Two-electron density-matrix bounds for bromophosphaethyne (BrCP) with C–Br at 3.6 Å, (12e, 10o)

The model geometry is linear, with these bond lengths in Å: C–P 1.55; C–Br 1.78. From there C–Br is set to 3.6 Å, the pieces moving rigidly. H is the Coulomb Hamiltonian of 12 electrons in the 10 natural orbitals of a ¹A₁ CASSCF/cc-pVDZ solution, with 22 inner orbitals (13 a₁, 1 a₂, 4 b₁, 4 b₂) kept full. This finite model is defined by its integrals in double precision, and its lower bounds say nothing about the continuum.

Orbitals (C2v labels; main atomic weights):
1 (b₁), 2 (b₂): Br 4pπ
3 (a₁): σ(C–P); C 2s 47%, P 3p 46%
4 (b₁), 5 (b₂): π(C–P); P 3p 51%, C 2p 48%
6 (a₁): σ(C–Br); Br 4p 51%, C 2p 34%
7 (a₁): σ*(C–Br); Br 4p 50%, C 2p 33%
8 (b₁), 9 (b₂): π*(C–P); C 2p 51%, P 3p 48%
10 (a₁): σ*(C–P); P 3p 44%, C 2p 20%, C 2s 20%

The determinant Φ with occupations |2222220000⟩ lies at −2950.6765 hartree. E is H's lowest singlet eigenvalue, in millihartree (mEh) from there, and −E will be called the correlation energy. How closely does each positivity condition bound E, and what does it forbid?

Energy bounds are rounded outwards (lower ones down, upper ones up). The gaps and percentages that follow come from the printed numbers, and are rounded down where marked ≥.

⟨H⟩ is linear in the one- and two-electron density matrices (the moments), so its minimum under conditions that every state obeys is a lower bound, here certified in interval arithmetic. The minimizing moments are called the optimum. With annihilators a, occupations n = a†a and their total N, ⟨B†B⟩ ≥ 0 for any linear combination B of monomials aa (D), a†a† (Q) or a†a (G). For aaa (T1) or a†aa (T2), the three-electron terms cancel in ⟨B†B + BB†⟩ ≥ 0. The moments are spin-invariant, and obey the sum rules ⟨X(N − 12)⟩ = ⟨XS_z⟩ = 0 for X = 1 or a†a. So the 12 electrons form 21 singlet and 45 triplet pairs, and the 8 holes 10 and 18. The 755 distinct moments fill blocks of these sizes.
operators | A₁ | A₂ | B₁ | B₂
D, Q, spin 0 | 22 | 9 | 12 | 12
D, Q, spin 1 | 12 | 9 | 12 | 12
G, spin 0 | 34 | 18 | 24 | 24
G, spin 1 | 34 | 18 | 24 | 24
T1, spin 1/2 | 92 | 72 | 83 | 83
T1, spin 3/2 | 28 | 36 | 28 | 28
T2, spin 1/2 | 280 | 216 | 252 | 252
T2, spin 3/2 | 120 | 108 | 111 | 111

H couples Φ by V = 183 mEh to a function with occupations |2222202000⟩ that lies Δ = 92 above it, so those two alone reach about Δ/2 − √(V² + Δ²/4) = −143. Full CI (3,588 ¹A₁ functions) gives a state Ψ with the leading weights |2222220000⟩ 0.553, |2222202000⟩ 0.322, |2221120110⟩ 0.014, |2221211100⟩ 0.013, |2222111010⟩ 0.013, |2220220200⟩ 0.013 and occupations 2.000, 2.000, 1.968, 1.901, 1.901, 1.255, 0.750, 0.102, 0.102, 0.021. With such a weight, Φ may lie well above the Hartree–Fock determinant, which would make relative gaps look smaller. Another singlet lies only about 5.6 mEh higher, so an optimum may resemble a mixture of states more than Ψ. Ψ proves E ≤ −261.07 and is numerically exact, so a lower bound's gap to that is its own slack. Among cheaper upper bounds, CISD (97 functions) gives −212, CISDT (473 functions) gives −218 and CISDTQ (1,435 functions) gives −257.0.

In the ladder, Pauli caps each spin orbital at one electron. An eigenvalue is the least value of a condition's mean square over B with coefficients of norm 1, and the last column has those below −10⁻⁵ of the next two conditions, at each optimum.
conditions | E ≥ | gap | gap over −E | seconds | eigenvalues
D | −11028 | 10766.93 | 4124% | 0.1 | Q −5.0, G −22
D+Pauli | −9197 | 8935.93 | 3423% | 0.2 | Q −1.0, G −10
DQ | −1484 | 1222.93 | 468% | 0.2 | G −3.0, T1 −0.50
DG | −346.3 | 85.23 | 33% | 0.3 | Q −0.39, T1 −0.39
DQG | −287.2 | 26.13 | 10% | 0.3 | T1 −0.031, T2 −0.031
DQG+T1 | −273.03 | 11.96 | 4.6% | 0.9 | T2 −0.0096
DQG+T2 | −263.12 | 2.05 | 0.79% | 8.3 | –
DQG+T1+T2 | −263.12 | 2.05 | 0.79% | 9.1 | –

D alone lets orbital 3 [σ(C–P)] hold 5.28 electrons, and Pauli closes 17% of the D gap.

The D+Pauli optimum violates Q, for example on orbitals 1, 2 [Br 4pπ]. For B = a†₁↑a†₂↓, B†B = (1−n₁↑)(1−n₂↓) = 1 − n₁↑ − n₂↓ + n₁↑n₂↓ has the rounded mean 0.000 in Ψ, but −1.000 in that optimum. In all, Q closes 86% of the D+Pauli gap. Imposing this inequality alone gives E ≥ −8036, or 15% of the gain from Q. All of Q on these 2 orbitals gives E ≥ −6661, or 33% of that gain.

The DQ optimum violates G, for example on orbitals 4, 5 [π(C–P)] and 8, 9 [π*(C–P)]. Take B₁ = a†₄↑a₈↓ and B₂ = a†₅↑a₉↓.
rounded mean of | Ψ | DQ
B₁†B₁ = (1−n₄↑)n₈↓ = n₈↓ − n₄↑n₈↓ | 0.032 | −0.251
B₂†B₂ = (1−n₅↑)n₉↓ = n₉↓ − n₅↑n₉↓ | 0.032 | −0.251
B₁†B₂ = a†₈↓a₄↑a†₅↑a₉↓ = −a†₅↑a†₈↓a₉↓a₄↑ | −0.018 | −1.119
The last column's −0.251 for B₁ is already impossible, and the cross term makes it worse. For B = B₁ + B₂, ⟨B†B⟩ = −0.251 − 0.251 − 2×1.119 = −2.740, against 0.028 in Ψ. In all, G closes 98% of the DQ gap. Imposing this 2×2 block alone gives E ≥ −1433, or 4.3% of the gain from G. All of G on these 4 orbitals gives E ≥ −1287, or 16% of that gain.

The DG optimum violates Q, for example on orbitals 6 [σ(C–Br)] and 7 [σ*(C–Br)]. Take B₁ = a†₇↑a†₇↓ and B₂ = a†₆↑a†₆↓.
rounded mean of | Ψ | DG
B₁†B₁ = (1−n₇↑)(1−n₇↓) = 1 − n₇↑ − n₇↓ + n₇↑n₇↓ | 0.607 | 0.130
B₂†B₂ = (1−n₆↑)(1−n₆↓) = 1 − n₆↑ − n₆↓ + n₆↑n₆↓ | 0.355 | 0.088
B₁†B₂ = a₇↓a₇↑a†₆↑a†₆↓ = a†₆↑a†₆↓a₇↓a₇↑ | −0.462 | −0.259
In the last column the cross term's size exceeds the Cauchy–Schwarz limit √(0.130×0.088) = 0.107. For B = B₁ + B₂, ⟨B†B⟩ = 0.130 + 0.088 − 2×0.259 = −0.300, against 0.038 in Ψ. In all, Q closes 69% of the DG gap. Imposing this 2×2 block alone gives E ≥ −345.0, or 2.2% of the gain from Q. All of Q on these 2 orbitals gives E ≥ −331.4, or 25% of that gain.

The DQG optimum violates T1, for example on orbitals 4 [π(C–P)] and 8 [π*(C–P)]. For B = a₈↑a₄↓a₄↑ (braces are anticommutators), {B†, B} = n₄↑n₄↓n₈↑ + (1−n₄↑)(1−n₄↓)(1−n₈↑) = 1 − n₄↑ − n₄↓ − n₈↑ + n₄↑n₄↓ + n₄↑n₈↑ + n₄↓n₈↑ has the mean 0.003 in Ψ, but −0.010 in that optimum. In all, T1 closes 54% of the DQG gap. Imposing this inequality alone gains next to nothing. All of T1 on these 2 orbitals gains next to nothing.

The DQG optimum violates T2, for example on orbitals 4 [π(C–P)], 6 [σ(C–Br)] and 7 [σ*(C–Br)]. For B = a†₄↓a₇↑a₆↑, {B†, B} = (1−n₄↓)n₆↑n₇↑ + n₄↓(1−n₆↑)(1−n₇↑) = n₄↓ − n₄↓n₆↑ − n₄↓n₇↑ + n₆↑n₇↑ has the mean 0.008 in Ψ, but −0.007 in that optimum. In all, T2 closes 92% of the DQG gap. Imposing this inequality alone gains next to nothing. All of T2 on these 3 orbitals gains next to nothing.

T2 closes 83% of the DQG+T1 gap. Its eigenvalue −0.0096 at that optimum belongs to B = 0.35 a†₃↓a₄↓a₃↑ − 0.26 n₈↓a₈↑ + 0.23 a†₅↓a₈↓a₅↑ − 0.19 n₃↑a₄↑ + 0.19 a†₃↓a₆↑a₄↓ + …

The optima's moments, here and above, are uncertified. In this selection, n with no arrow counts both spins, and S is an orbital's spin.
rounded mean of | Ψ | DQG+T1+T2 | DQG+T1 | DQG | DQ
n₁, n₂ | 2.000 | 1.999 | 1.989 | 1.994 | 1.609
n₃ | 1.968 | 1.967 | 1.960 | 1.952 | 1.001
n₄, n₅ | 1.901 | 1.896 | 1.878 | 1.843 | 1.000
n₆ | 1.255 | 1.257 | 1.284 | 1.310 | 1.427
n₇ | 0.750 | 0.751 | 0.770 | 0.805 | 1.354
n₈, n₉ | 0.102 | 0.107 | 0.114 | 0.113 | 1.000
n₁₀ | 0.021 | 0.022 | 0.024 | 0.032 | 1.000
a†₇↑a†₇↓a₆↓a₆↑ | −0.462 | −0.459 | −0.441 | −0.416 | 0.133
a†₈↑a†₈↓a₄↓a₄↑ | −0.148 | −0.151 | −0.154 | −0.157 | −0.128
a†₁₀↑a†₁₀↓a₃↓a₃↑ | −0.043 | −0.044 | −0.056 | −0.068 | 0.113
S₄·S₈ | −0.014 | −0.013 | −0.013 | −0.012 | 1.121
S₄·S₅ | −0.011 | −0.012 | −0.015 | −0.020 | 0.000

So −263.12 ≤ E ≤ −261.07. CISD provably holds at least 212/287.2 ≥ 73.8% of the correlation energy by DQG, and 212/263.12 ≥ 80.5% by DQG+T1+T2.